Weighted clusters for the spin-1/2 XXZ model in a field on a six-coordinated tetragonal net, J = (1, 0.5), Δ = 3, h = 7

Spins 1/2 sit on an infinite six-coordinated tetragonal net. Its 3D cell has eight sites (A1 to A8), and A2(1,0,0) is A2 shifted by (1,0,0) cells. Each cell's 24 bonds form two symmetry classes:
class 1, J₁ = 1: A1–A2, A1–A2(1,0,0), A1–A4, A1–A4(0,−1,0), A2–A5, A2–A5(0,−1,0), A3–A6, A3–A6(1,0,0), A3–A8, A3–A8(0,−1,0), A4–A5, A4–A5(1,0,0), A6–A7, A6–A7(0,−1,0), A7–A8, A7–A8(−1,0,0) (making sheets)
class 2, J₂ = 0.5: A1–A3, A1–A7(0,0,−1), A2–A6(0,1,0), A2–A8(−1,0,−1), A3–A5(0,−1,1), A4–A6(1,1,−1), A4–A8, A5–A7(0,1,0) (making chains)
H = Σ J (SˣᵢSˣⱼ + SʸᵢSʸⱼ + Δ SᶻᵢSᶻⱼ) − h Σ Sᶻᵢ counts each bond once, with Δ = 3, h = 7 and ħ = 1. Bound the ground-state energy per site, e.

Bounds are rounded outwards (lower ones down, upper ones up), and a tiny safety margin can shift even round values. Unless stated otherwise, gaps and percentages come from the printed numbers.

Let t₁, t₂ be the means of ⟨SˣSˣ + SʸSʸ⟩ over each class, z₁, z₂ those of ⟨SᶻSᶻ⟩ over each class and m that of ⟨Sᶻ⟩ over the sites. Then e = 2t₁ + 0.5 t₂ + 6z₁ + 1.5 z₂ − 7m. Let each bond take the field 1.4 |J| from each end. One bond splits by its total Sᶻ, with levels −1.25, −0.25, −0.65, 2.15 in class 1; −0.625, −0.125, −0.325, 1.075 in class 2. Term by term, e ≥ −2 × 1.25 − 0.625 = −3.1250.

Any state bounds e from above. These repeat a unit along the given cell vectors, perhaps with commuting or disjoint gates on top, so that interval arithmetic can evaluate them on the infinite lattice.
optimized unit | repeated by | e ≤
eight unentangled spins | (1,0,0) (0,1,0) (0,0,1) | −1.875 + 10⁻⁶
eight spins with 24 commuting gates exp(−iθSᶻSᶻ), one a bond, in local axes | (1,0,0) (0,1,0) (0,0,1) | −1.9206
one 16-site cluster | (1,0,0) (0,2,0) (0,0,1) | −1.9027
one 16-site cluster joined by four 4-site gates | (1,0,0) (0,1,1) (0,1,−1) | −1.9183

For Anderson's cluster bound, spread one cell's total couplings, 16 for t₁, 4 for t₂, 48 for z₁, 12 for z₂ and −56 for m, over the matching terms in a cluster, to make an operator W. Averaged over its symmetry copies, ⟨W⟩ = 8e in the ground state, so e ≥ λ/8 for its lowest eigenvalue λ. The weights can be tuned, and other terms added with weights that cancel over equivalent places, since neither changes that average. These are six of 50 clusters tried with tuned weights, each the best trade-off of bound and simplicity in its size range, except V, picked as a weaker contrast:
I, a class-1 square with one of its 16 neighbours: A1, A2, A5, A4, A7(0,0,−1)
II, a class-1 bond with five of its ten neighbours: A1, A2, A4, A5, A7(0,0,−1), A8(−1,0,−1), A4(0,−1,0)
III, a class-1 bond with seven of its ten neighbours: A1, A2, A4, A5, A5(0,−1,0), A4(0,−1,0), A7(0,0,−1), A8(−1,0,−1), A1(−1,0,0)
IV, A1 with its six neighbours and five further sites: A1, A2, A4(0,−1,0), A5(0,−1,0), A4, A2(1,0,0), A3, A7(0,0,−1), A5, A5(1,−1,0), A8(0,−1,0), A8(−1,0,−1)
V, a hexagon with six of its 20 neighbours: A1, A2, A6(0,1,0), A7, A8, A4, A5, A3(0,1,0), A3, A5(0,−1,0), A1(0,1,0), A7(0,1,0)
VI, a class-1 bond with its ten neighbours and one further site: A1, A2, A4, A5, A5(0,−1,0), A4(0,−1,0), A7(0,0,−1), A8(−1,0,−1), A1(−1,0,0), A2(1,0,0), A3, A6(0,1,0), A7

The table has certified lower bounds on e, with the number of free weights in brackets. The gap is from a row's best bound to the best trial state's energy, relative to that energy's magnitude, 1.9206.
cluster | sites | bonds by class | equal weights | tuned weights | added pair terms | added three-site terms | gap | seconds
I | 5 | 4+1 | −2.7648 | −2.2849 (10) | −2.2650 (12) | −2.2645 (24) | 18% | 0.2
II | 7 | 6+2 | −2.6615 | −2.1903 (18) | −2.1806 (22) | −2.1788 (47) | 13% | 1
III | 9 | 9+2 | −2.7675 | −2.1252 (26) | −2.1149 (46) | −2.0932 (157) | 9.0% | 10
IV | 12 | 12+4 | −2.5597 | −2.0919 (18) | −2.0800 (34) | −2.0640 (125)* | 7.5% | 47
V | 12 | 12+6 | −2.5390 | −2.1417 (8) | −2.1283 (12) | −2.1272 (29) | 11% | 7
VI | 13 | 11+5 | −2.9323 | −2.0805 (40) | not run | not run | 8.3% | 10
A * marks a search that stopped early. On IV, tuned weights close 73% of the gap from −2.5597, added pair terms 1.9% and added three-site terms 2.5%. The 9 sites of III beat the 12 of V by 0.034.

Number the sites of V from 1 to 12. Each row's terms share its weight evenly.
for | terms | equal weight | mean in a ground state of that W | tuned weight
t₁ | 1–2, 3–8, 4–5, 6–7 | 16/3 | −0.192 | 5.3
t₁ | 1–6, 2–7, 3–4, 5–8 | 16/3 | −0.191 | 6.5
t₁ | 2–10, 3–12, 5–9, 6–11 | 16/3 | −0.116 | 4.2
t₂ | 1–9, 4–10, 7–12, 8–11 | 8/3 | −0.024 | −0.4
t₂ | 2–3, 5–6 | 4/3 | −0.231 | 4.4
z₁ | 1–2, 3–8, 4–5, 6–7 | 16 | −0.103 | 18.8
z₁ | 1–6, 2–7, 3–4, 5–8 | 16 | −0.103 | 16.7
z₁ | 2–10, 3–12, 5–9, 6–11 | 16 | −0.063 | 12.5
z₂ | 1–9, 4–10, 7–12, 8–11 | 8 | 0.177 | 6.6
z₂ | 2–3, 5–6 | 4 | −0.101 | 5.4
m | 1, 4, 7, 8 | −56/3 | 0.376 | −18.5
m | 2, 3, 5, 6 | −56/3 | −0.102 | −29.9
m | 9, 10, 11, 12 | −56/3 | 0.475 | −7.6
Equal weights let m be −0.102 on site 2 but 0.475 on the equivalent site 9. Tuning gives these two terms the weights −7.5 and −1.9, and both means become 0.239 in a mixture of the tuned W's lowest states. For total Sᶻ = 1, 2, 3, 4, 5, W's lowest levels are −16.7262, −17.1319, −17.1332, −16.9175, −15.3613, and no other sector goes below the least of them. With these rounded weights, interval Cholesky factorization proves W ≥ −17.1332, so e ≥ −2.1417.

That optimum still tells apart operators that the lattice makes equivalent. Added terms equalize the sets (a), (b) and (c) in turn, each the best of up to four tried, using three of the four further free weights.
set | added terms | mean just before its turn | weight
(a) | SˣSˣ + SʸSʸ on 1–7, 4–8 | 0.190 | 2.4
(a) | SˣSˣ + SʸSʸ on 2–6, 3–5 | 0.128 | −2.4
(b) | Sᶻ₁Sᶻ₇, Sᶻ₄Sᶻ₈ | 0.078 | 1
(b) | Sᶻ₂Sᶻ₆, Sᶻ₃Sᶻ₅ | 0.041 | −1
(c) | SˣSˣ + SʸSʸ on 1–4, 7–8 | −0.106 | 0.7
(c) | SˣSˣ + SʸSʸ on 9–10, 11–12 | −0.155 | −0.7
The 13 earlier weights are now 6, 6.2, 3.8, 0.1, 3.9, 17.2, 16.6, 14.2, 3.8, 8.2, −17, −31.8, −7.2. With this rounding, W ≥ −17.0330, so e ≥ −2.1292, a gain of 0.0125. With unrounded weights, the three steps bring 66%, 19% and 15% of the gain. The table's −2.1283 comes from a separate certificate, with all twelve free weights tuned to seven decimals.

The best lower bound is the table's entry for IV with added three-site terms, whose certificate isn't printed. So −2.0640 ≤ e ≤ −1.9206, which is 0.0456 to 0.1890 below the unentangled state's −1.875. Diagonalizing 16 sites with periods (1,1,0) (1,−1,0) (0,0,1) gives an uncertified −2.0148.
uncertified mean | optimum of cluster IV | best trial state | difference × coefficient in e
t₁ | −0.1713 | −0.0406 | 0.2614
t₂ | −0.1464 | −0.0180 | 0.0642
z₁ | 0.0131 | −0.2442 | −1.5438
z₂ | 0.0229 | −0.2429 | −0.3987
m | 0.2515 | 0.0001 | 1.7598
The last column adds up to 0.1429, which differs from cluster IV's gap of 0.1434 as its optimum's means are only approximate.

Retuning cluster IV, without added terms, at other values of h gives these bounds, beside some of its uncertified means:
h | e ≥ | m
1 | −1.9336 | 0.002
3 | −1.9411 | 0.01
5 | −1.9569 | 0.01
9 | −2.7142 | 0.38
11 | −3.6251 | 0.50
15 | −5.6251 | 0.50
Used as a trial state at another h, the original ground state has energy e + (−m)(h − 7), which can't be below that row's bound. Since e ≤ −1.9206, h = 9 gives m ≤ (−2.7142 + 1.9206)/(−2) ≤ 0.397 and h = 1 gives m ≥ (−1.9336 + 1.9206)/6 ≥ −0.003.